A particle in a floor plan of eight rectangles

· · A ·
· · B C
D E F ·
G · H ·

The columns are 2, 1, 3 and 1 wide, and the rows, from the top, 2, 4, 4 and 3 high. Bound the lowest eigenvalue λ of the continuum −∇² in the lettered region, with ψ = 0 on its walls. Is the five-point finite-difference eigenvalue a bound here?

Bounds are rounded outwards (lower ones down, upper ones up). Gaps and percentages come from the printed bounds.

Enlarging the region lowers λ, so the enclosing 7×13 box gives λ ≥ π²(1/49 + 1/169) ≥ 0.2598. Rounding it into a disc of the same area 61 also lowers it (Faber–Krahn), so λ ≥ 2.4048²π/61 ≥ 0.2978. Along a wall-to-wall chord of length ℓ, the kinetic energy is at least π²/ℓ² per unit probability. Summed over the axis-parallel chords through a point, 1/ℓ² is 1/169 + 1/36 = 205/6084 in F; 1/49 + 1/36 = 85/1764 in D; 1/169 + 1/16 = 185/2704 in B; 1/36 + 1/16 = 13/144 in E; 1/169 + 1/9 = 178/1521 in A and H; 1/16 + 1/16 = 1/8 in C; and no less in G. So λ ≥ 205π²/6084 ≥ 0.3325.

The inscribed 6×4 rectangle DEF gives λ ≤ 13π²/144 ≤ 0.8911. A better trial state mixes the normalized ground states of three rectangles, each extended by zero: u₁ on DEF (6×4, level 0.8911), u₂ on ABFH (3×13, level 1.156) and u₃ on BC (4×4, level 1.234). Where they overlap, (∫uᵢuⱼ, ∫∇uᵢ·∇uⱼ) is (0.387, 0.129) for u₁u₂; (0.506, 0.343) for u₂u₃. These are rounded to the safe side, and ψ = 10u₁ + 5u₂ + u₃ has ∫ψ² ≥ 169.76 and ∫|∇ψ|² ≤ 135.574, so λ ≤ 0.7987.

Hersch's method gives each shared edge its own number p, and adds p∫ψ² over that edge to the energy on one side and −p∫ψ² on the other, which changes nothing in total. Each rectangle then separates into intervals with these Robin coefficients at their ends (∞ at walls), and λ is at least the lowest rectangle's level. The table gives each interval's two coefficients and its ground state, with rounded constants and coordinates measured within the rectangle, and adds up the exact levels, each rounded down.

rectangle | x ends: ground state | y ends: ground state | level ≥
A | (∞, ∞): sin(πx/3) | (−0.7, ∞): sinh(0.570(2−y)) | 1.096 − 0.326 = 0.770
B | (∞, 1): sin(0.819x) | (−0.3, 0.7): sinh(0.271(4−y) + 0.41) | 0.670 − 0.074 = 0.596
C | (−1, ∞): (1−x) | (∞, ∞): sin(πy/4) | 0.616
D | (∞, −0.4): sin(0.380x) | (1.3, ∞): sin(0.667(4−y)) | 0.144 + 0.444 = 0.588
E | (0.4, −0.3): sinh(0.139x + 0.36) | (∞, ∞): sin(πy/4) | −0.020 + 0.616 = 0.596
F | (0.3, ∞): sin(0.665(3−x)) | (0.7, 0.3): sin(0.415y + 0.54) | 0.442 + 0.172 = 0.614
G | (∞, ∞): sin(πx/2) | (∞, −1.3): sinh(1.30y) | 2.467 − 1.688 = 0.779
H | (∞, ∞): sin(πx/3) | (∞, −0.7): sinh(0.676y) | 1.096 − 0.458 = 0.638

Hence λ ≥ 0.588, set by D. Subdividing tightens this. Each row below uses the optimal p on its grid for the lower bound, and Rayleigh–Ritz with piecewise biquadratic functions for the upper one. Graded parts grow as 1:3:5:… from both ends.

parts per side | numbers p | functions | lower | upper | gap/upper | time
1 | 7 | 15 | 0.607 | 0.712 | 15% | 5 ms
2 equal | 46 | 93 | 0.630 | 0.700 | 10% | 10 ms
4 equal | 220 | 441 | 0.659 | 0.693 | 4.9% | 20 ms
8 equal | 952 | 1905 | 0.674 | 0.690 | 2.3% | 70 ms
8 graded | 952 | 1905 | 0.6814 | 0.6883 | 1.0% | 70 ms
16 graded | 3952 | 7905 | 0.6860 | 0.6880 | 0.29% | 0.4 s

The certificate's 0.588 closes 72% of the gap between the chords' 0.3325 and the upper bound 0.6880.

On a box, the five-point Laplacian always underestimates λ. On this region it gives, in floating point:

spacing | inner points | eigenvalue | verdict
1/2 | 199 | 0.7021 | too high
1/3 | 481 | 0.6973 | too high
1/4 | 885 | 0.6947 | too high
1/6 | 2059 | 0.6921 | too high
1/8 | 3721 | 0.6909 | too high
1/12 | 8509 | 0.6897 | too high

So it is not a lower bound here.